Proving the ground-state spin of an eight-site piece of the square lattice as a site energy varies

The sites, with one orbital each, lie on a square grid:

 1   2       3
     4   5   6   7
             8

The seven nearest-neighbour bonds are 1–2, 4–5–6–7, 2–4, 3–6 and 6–8. The Hamiltonian is H = −t Σ hᵢⱼ + U Σ nᵢ↑nᵢ↓, where hᵢⱼ = Σσ (c†ᵢσ cⱼσ + h.c.) hops along a bond. Here t = 1 and U = 6, so energies are in units of t.

Let H(λ) be this Hamiltonian with the energy of sites 3, 7 and 8 lowered by λ. E(S) is the finite model's lowest energy with seven electrons and total spin S. Which spin is lowest at each point of 4 ≤ λ ≤ 6?

Lower bounds are rounded down, intervals where the spin is proved are rounded inwards, and those that contain a crossing outwards. Percentages come from the printed intervals.

Values on a grid prove nothing in between, but each E is a minimum of functions linear in λ, and so is concave. It therefore lies above the chord through any two lower bounds, between their points, and below the straight line ⟨H(λ)⟩ of any one trial state, whose slope is that state's occupation of the shifted sites, with a minus sign. The lower bounds below come from verified Cholesky factorizations (the numbers of multiplets are 2352 for S = 1/2 and 1344 for S = 3/2; 16 s in all), and the lines from the lowest state at each point, rounded upwards.

λ | E(1/2) ≥ | line above E(1/2) | E(3/2) ≥ | line above E(3/2) | other spins ≥
4 | −16.1575 | −3.1948 − 3.2406λ | −16.2684 | −3.3525 − 3.2289λ | −15.5520
5 | −19.4606 | −2.6066 − 3.3707λ | −19.5589 | −2.7721 − 3.3573λ | −18.8506
5.5 | −21.2499 | 1.1401 − 4.0708λ | −21.2560 | −2.3805 − 3.4318λ | −20.5539
5.51 | −21.2907 | 1.1824 − 4.0785λ | −21.2903 | −2.3721 − 3.4334λ | −20.5884
6 | −23.3549 | 2.5074 − 4.3103λ | −23.0660 | 3.0594 − 4.3542λ | −22.2968

The lines above E(3/2) from λ = 4 and 5 meet at λ ≈ 4.52025, at a height of −17.9479. The nearest rival chord, under E(1/2), is at −17.8759 there and clears both ends too, so S = 3/2 on that whole interval. Between λ = 5 and 5.5, the chord under E(1/2) minus the line −2.7721 − 3.3573λ above E(3/2) goes from 0.0980 to −0.01265, which gives S = 3/2 from 5 up to 5.442. Between λ = 6 and 5.51, the chord under E(3/2) minus the line 2.5074 − 4.3103λ above E(1/2) goes from 0.2884 to −0.047947, which gives S = 1/2 from 6 down to 5.580. The points were chosen one at a time, each near the middle of a long stretch that was still open. Using every interval's chords and the lines from its two ends, they decide this much:

point added | proved | share of the range left open
4 and 6 | S = 3/2 on (4, 4.29); S = 1/2 on (5.69, 6) | 70%
5 | S = 3/2 on (4, 5.18); S = 1/2 on (5.65, 6) | 24%
5.5 | S = 3/2 on (4, 5.507); S = 1/2 on (5.515, 6) | 0.40%
5.51 | S = 3/2 on (4, 5.5091); S = 1/2 on (5.5104, 6) | 0.065%

The quartet and the doublet cross somewhere in 5.5091 ≤ λ ≤ 5.5104. At λ = 5.51 their lines' slopes are −3.4334 and −4.0785, so raising λ favours the doublet.